A lower bound worked in full for FPB⁻, (4e, 4o)

The model geometry is Cs, with these bond lengths in Å: B–P 1.85; P–F 1.70. Angle: F–P–B 103°. H is the Coulomb Hamiltonian of 4 electrons in the 4 natural orbitals of a ¹A′ CASSCF/def2-SVP solution, with 13 inner orbitals (11 a′, 2 a″) kept full.

Orbitals (Cs labels; main atomic weights):
1 (a″): π(B–P); P 3p 68%, B 2p 30%
2 (a′): on B; B 2s 68%, B 2p 29%
3 (a′): B 2p
4 (a″): π*(B–P); B 2p 68%, P 3p 30%

With E_pq = Σ_σ a†_pσ a_qσ, and leaving out the constant energy of the nuclei and inner orbitals, H = Σ h_pq E_pq + ½ Σ (pq|rs)(E_pq E_rs − δ_qr E_ps). The integrals below, rounded to whole millihartrees (mEh), define this finite model, whose lower bounds say nothing about the continuum. Those not related to them by permutation symmetry are zero.
h₁₁ = −946, h₂₂ = −1120, h₃₃ = −964, h₄₄ = −849, h₁₄ = 109
(11|11) = 353, (22|22) = 467, (33|33) = 467, (44|44) = 353, (11|22) = 258, (11|33) = 276, (11|44) = 323, (22|33) = 436, (22|44) = 341, (33|44) = 342
(12|12) = 16, (13|13) = 7, (14|14) = 84, (23|23) = 89, (24|24) = 52, (34|34) = 16
(11|14) = 30, (11|23) = 3, (12|24) = −28, (13|34) = −9, (14|22) = −88, (14|23) = 3, (14|33) = −80, (14|44) = −25, (22|23) = −5, (23|33) = −5, (23|44) = −2, (24|34) = −1

Enclose its lowest singlet energy E by a trial state and a certificate short enough to check.

Energy bounds are rounded outwards (lower ones down, upper ones up), and floors on eigenvalues and the certificate's constant are rounded down. Gaps come from the printed energies.

The determinant Φ with occupations |2200⟩ has E₀ = 2h₁₁ + 2h₂₂ + (11|11) + (22|22) + 4(11|22) − 2(12|12) = −2312. These orthogonal functions have its spin:
E₃₂²Φ/2, with coupling to Φ (23|23) = 89, lies −2h₂₂ + 2h₃₃ − (22|22) + (33|33) − 4(11|22) + 4(11|33) + 2(12|12) − 2(13|13) = 402 above it
E₄₁²Φ/2, with coupling to Φ (14|14) = 84, lies −2h₁₁ + 2h₄₄ − (11|11) + (44|44) − 4(11|22) + 4(22|44) + 2(12|12) − 2(24|24) = 454 above it
E₄₂²Φ/2, with coupling to Φ (24|24) = 52
E₃₁²E₄₂²Φ/4, with coupling to Φ 0
On Φ and these, H − E₀ has the lower triangle [0; 89, 402; 84, 0, 454; 52, 16, 16, 552; 0, 84, 89, 7, 842]. The coefficients 1, −0.21, −0.18, −0.08, 0.04 give E ≤ −2312 − 40.3614/1.0845 ≤ −2349.21. Full CI, which is numerically exact, gives E ≤ −2349.279, so the correlation energy E₀ − E is 37.279 mEh.

On 4 electrons, H is a sum over pairs of K = (h + h′)/3 + v, where h and h′ act on the pair's two electrons and v is their repulsion. A singlet has on average 3 singlet and 3 triplet pairs. Each costs at least K's lowest eigenvalue for its spin (the D condition). The normalized pair 11 has 2×(−946)/3 + 353 = −277.7, and 12 has (−946 − 1120)/3 + 258 ± 16. Here are K's blocks, as rounded lower triangles, each with a floor on its eigenvalues that was proved by exact elimination.
Singlet 11, 14, 22, 23, 33, 44: [−277.7; 93.8, −191.3; 16.0, −39.6, −279.7; 0, 0, −7.1, −169.7; 7.0, −12.7, 89.0, −7.1, −175.7; 84.0, 16.0, 52.0, −1.4, 16.0, −213.0] ≥ −367.4
Singlet 12, 13, 24, 34: [−414.7; 3.0, −353.7; −79.7, 3.0, −263.3; 3.0, −52.7, −3.0, −246.3] ≥ −449.2
Triplet 12, 13, 24, 34: [−446.7; 3.0, −367.7; 23.7, −3.0, −367.3; −3.0, 34.7, −1.0, −278.3] ≥ −453.6
Triplet 14: at least −359.4
Triplet 23: at least −347.7
So E ≥ −3×449.2 − 3×453.6 = −2708.4, a gap of 963% of the correlation energy.

Holes give the Q condition. The full shell has the Fock elements F₁₁ = −946 + 353 + 2×258 − 16 + 2×276 − 7 + 2×323 − 84 = 1014, F₂₂ = −1120 + 467 + 2×258 − 16 + 2×436 − 89 + 2×341 − 52 = 1260, F₃₃ = −964 + 467 + 2×276 − 7 + 2×436 − 89 + 2×342 − 16 = 1499, F₄₄ = −849 + 353 + 2×323 − 84 + 2×341 − 52 + 2×342 − 16 = 1364, F₁₄ = −185 and F₂₃ = −7, and the energy tr(h + F) = 1258. Its 4 holes have −F for h and the same repulsion, and form 3 singlet and 3 triplet pairs.
Singlet 11, 14, 22, 23, 33, 44: [−323.0; 129.6, −385.7; 16.0, −39.6, −373.0; 0, 0, −3.8, −394.7; 7.0, −12.7, 89.0, −3.8, −532.3; 84.0, 51.9, 52.0, −1.4, 16.0, −556.3] ≥ −596.6
Singlet 12, 13, 24, 34: [−484.0; 5.3, −554.7; −54.3, 3.0, −481.7; 3.0, −27.3, −0.7, −596.3] ≥ −610.2
Triplet 12, 13, 24, 34: [−516.0; 5.3, −568.7; −1.7, −3.0, −585.7; −3.0, 9.3, 1.3, −628.3] ≥ −630.0
Triplet 14: at least −553.7
Triplet 23: at least −572.7
So E ≥ 1258 − 3×610.2 − 3×630.0 = −2462.6, a gap of 304%.

Subtracting squares first does better. Let γ_pq = ⟨E_pq⟩ and Γ_pq,rs = Σ_στ ⟨a†_pσ a†_qτ a_sτ a_rσ⟩ = Γ_qp,sr = Γ_rs,pq in a real state, so that ⟨H⟩ = Σ h_pq γ_pq + ½ Σ (pr|qs) Γ_pq,rs. ‖B‖² is ⟨B†B⟩ summed over any spin components, P†_pq = a†_p↑a†_q↓ + a†_q↑a†_p↓ (one term if p = q), and σ_pq = a†_p σ a_q with Pauli's matrices.
s₁ = ‖P†₁₁ + 0.77P†₁₄ + 0.19P†₄₄‖² = 2.2219 − 1.5929γ₁₁ − 0.629γ₄₄ − 1.8326γ₁₄ + 0.5Γ₁₁,₁₁ + 0.5929Γ₁₄,₁₄ + 0.5929Γ₁₄,₄₁ + 0.01805Γ₄₄,₄₄ + 1.54Γ₁₁,₁₄ + 0.19Γ₁₁,₄₄ + 0.2926Γ₁₄,₄₄
s₂ = ‖P†₁₁ + 0.22P†₄₄ + 0.15P†₂₂ + 0.05P†₃₃‖² = 1.0734 − γ₁₁ − 0.0225γ₂₂ − 0.0025γ₃₃ − 0.0484γ₄₄ + 0.5Γ₁₁,₁₁ + 0.01125Γ₂₂,₂₂ + 0.00125Γ₃₃,₃₃ + 0.0242Γ₄₄,₄₄ + 0.15Γ₁₁,₂₂ + 0.05Γ₁₁,₃₃ + 0.22Γ₁₁,₄₄ + 0.0075Γ₂₂,₃₃ + 0.033Γ₂₂,₄₄ + 0.011Γ₃₃,₄₄
s₃ = ‖E₂₃ + 0.42E₁₁ − 0.41E₂₂ + 0.24E₃₂‖² = 0.1764γ₁₁ + 0.2257γ₂₂ + γ₃₃ − 0.82γ₂₃ + 0.1764Γ₁₁,₁₁ − 0.3444Γ₁₂,₁₂ + 0.1681Γ₂₂,₂₂ + 1.0576Γ₂₃,₃₂ + 1.0416Γ₁₂,₁₃ − 1.0168Γ₂₂,₂₃ + 0.48Γ₂₂,₃₃
s₄ = ‖σ₂₂ + 0.51σ₁₄‖² = 3γ₂₂ + 0.7803γ₄₄ − 0.5202Γ₁₄,₁₄ − 0.2601Γ₁₄,₄₁ − 3Γ₂₂,₂₂ − 2.04Γ₁₂,₂₄ − 1.02Γ₁₂,₄₂
s₅ = ‖P†₂₂ + 0.22P†₃₃ − 0.11P†₁₄ + 0.1P†₄₄‖² = 1.0826 − 0.0121γ₁₁ − γ₂₂ − 0.0484γ₃₃ − 0.0221γ₄₄ + 0.022γ₁₄ + 0.0121Γ₁₄,₁₄ + 0.0121Γ₁₄,₄₁ + 0.5Γ₂₂,₂₂ + 0.0242Γ₃₃,₃₃ + 0.005Γ₄₄,₄₄ − 0.22Γ₁₄,₂₂ − 0.0484Γ₁₄,₃₃ − 0.022Γ₁₄,₄₄ + 0.22Γ₂₂,₃₃ + 0.1Γ₂₂,₄₄ + 0.022Γ₃₃,₄₄
s₆ = ‖σ₄₄ − 0.29σ₂₂‖² = 0.2523γ₂₂ + 3γ₄₄ − 0.2523Γ₂₂,₂₂ + 0.58Γ₂₄,₂₄ + 1.16Γ₂₄,₄₂ − 3Γ₄₄,₄₄
s₇ = ‖σ₁₁ + 0.5σ₃₃‖² = 3γ₁₁ + 0.75γ₃₃ − 3Γ₁₁,₁₁ − Γ₁₃,₁₃ − 2Γ₁₃,₃₁ − 0.75Γ₃₃,₃₃
s₈ = ‖E₁₄ + E₂₃ + 0.34E₃₂ + 0.31E₄₁‖² = 0.0961γ₁₁ + 0.1156γ₂₂ + γ₃₃ + γ₄₄ + 1.0961Γ₁₄,₄₁ + 1.1156Γ₂₃,₃₂ + 0.62Γ₁₁,₄₄ + 1.3Γ₁₂,₄₃ + 2.2108Γ₁₃,₄₂ + 0.68Γ₂₂,₃₃

In ⟨H⟩ − 125.5s₁ − 74s₂ − 7s₃ − 27.1s₄ − 280s₅ − 27.3s₆ − 9.6s₇ − 4s₈, these coefficients change:
constant: −2.2219×125.5 − 1.0734×74 − 1.0826×280 ≥ −661.41
γ₁₁: −946 + 1.5929×125.5 + 74 − 0.1764×7 + 0.0121×280 − 3×9.6 − 0.0961×4 ≈ −699.12
γ₂₂: −1120 + 0.0225×74 − 0.2257×7 − 3×27.1 + 280 − 0.2523×27.3 − 0.1156×4 ≈ −928.57
γ₃₃: −964 + 0.0025×74 − 7 + 0.0484×280 − 0.75×9.6 − 4 ≈ −968.46
γ₄₄: −849 + 0.629×125.5 + 0.0484×74 − 0.7803×27.1 + 0.0221×280 − 3×27.3 − 4 ≈ −867.34
γ₁₄: 218 + 1.8326×125.5 − 0.022×280 ≈ 441.83
γ₂₃: 0.82×7 = 5.74
Γ₁₁,₁₁: 176.5 − 0.5×125.5 − 0.5×74 − 0.1764×7 + 3×9.6 ≈ 104.32
Γ₁₂,₁₂: 258 + 0.3444×7 ≈ 260.41
Γ₁₃,₁₃: 276 + 9.6 = 285.6
Γ₁₃,₃₁: 7 + 2×9.6 = 26.2
Γ₁₄,₁₄: 323 − 0.5929×125.5 + 0.5202×27.1 − 0.0121×280 ≈ 259.3
Γ₁₄,₄₁: 84 − 0.5929×125.5 + 0.2601×27.1 − 0.0121×280 − 1.0961×4 ≈ 8.87
Γ₂₂,₂₂: 233.5 − 0.01125×74 − 0.1681×7 + 3×27.1 − 0.5×280 + 0.2523×27.3 ≈ 179.68
Γ₂₃,₃₂: 89 − 1.0576×7 − 1.1156×4 ≈ 77.13
Γ₂₄,₂₄: 341 − 0.58×27.3 ≈ 325.17
Γ₂₄,₄₂: 52 − 1.16×27.3 ≈ 20.33
Γ₃₃,₃₃: 233.5 − 0.00125×74 − 0.0242×280 + 0.75×9.6 ≈ 233.83
Γ₄₄,₄₄: 176.5 − 0.01805×125.5 − 0.0242×74 − 0.005×280 + 3×27.3 ≈ 252.94
Γ₁₁,₁₄: 60 − 1.54×125.5 = −133.27
Γ₁₁,₂₂: 16 − 0.15×74 = 4.9
Γ₁₁,₃₃: 7 − 0.05×74 = 3.3
Γ₁₁,₄₄: 84 − 0.19×125.5 − 0.22×74 − 0.62×4 ≈ 41.4
Γ₁₂,₁₃: 6 − 1.0416×7 ≈ −1.29
Γ₁₂,₂₄: −56 + 2.04×27.1 ≈ −0.72
Γ₁₂,₄₂: −176 + 1.02×27.1 ≈ −148.36
Γ₁₂,₄₃: 6 − 1.3×4 = 0.8
Γ₁₃,₄₂: 6 − 2.2108×4 ≈ −2.84
Γ₁₄,₂₂: −56 + 0.22×280 = 5.6
Γ₁₄,₃₃: −18 + 0.0484×280 ≈ −4.45
Γ₁₄,₄₄: −50 − 0.2926×125.5 + 0.022×280 ≈ −80.56
Γ₂₂,₂₃: −10 + 1.0168×7 ≈ −2.88
Γ₂₂,₃₃: 89 − 0.0075×74 − 0.48×7 − 0.22×280 − 0.68×4 ≈ 20.77
Γ₂₂,₄₄: 52 − 0.033×74 − 0.1×280 ≈ 21.56
Γ₃₃,₄₄: 16 − 0.011×74 − 0.022×280 ≈ 9.03
Sharing each, unrounded, among its equal moments gives new integrals, and a new K.
Singlet 11, 14, 22, 23, 33, 44: [−257.45; 9.90, −253.99; 4.90, 3.96, −259.69; 0, 0, −0.69, −119.21; 3.30, −3.15, 20.77, −5.72, −177.98; 41.40, 47.18, 21.56, −1.41, 9.03, −72.34] ≥ −266.54
Singlet 12, 13, 24, 34: [−266.15; 0.31, −244.06; −0.90, −1.42, −253.14; 0.40, −15.36, −2.04, −253.93] ≥ −266.37
Triplet 12, 13, 24, 34: [−298.15; 0.31, −296.46; 0.18, 1.42, −293.80; −0.40, −2.64, −0.04, −285.93] ≥ −298.22
Triplet 14: at least −271.72
Triplet 23: at least −273.48
So E ≥ −661.41 − 3×266.54 − 3×298.22 = −2355.69, a gap of 17%, and with the short trial state −2355.69 ≤ E ≤ −2349.21.

What each square buys, with the weights optimized afresh each time:
square | E ≥ with those up to it | E ≥ with all but it
s₁ | −2513.3 | −2478.1
s₂ | −2446.9 | −2377.1
s₃ | −2442.4 | −2360.3
s₄ | −2438.9 | −2431.0
s₅ | −2387.1 | −2438.6
s₆ | −2380.8 | −2380.6
s₇ | −2358.6 | −2380.0
s₈ | −2355.0 | −2358.6

A semidefinite program over all squares of aa, a†a† and a†a (DQG) certifies −2350.324 (a gap of 2.8%, in 0.06 s). Adding T1 and T2′, the sums of two squares of cubic operators whose three-electron terms cancel, gives −2349.280 (exact but for rounding).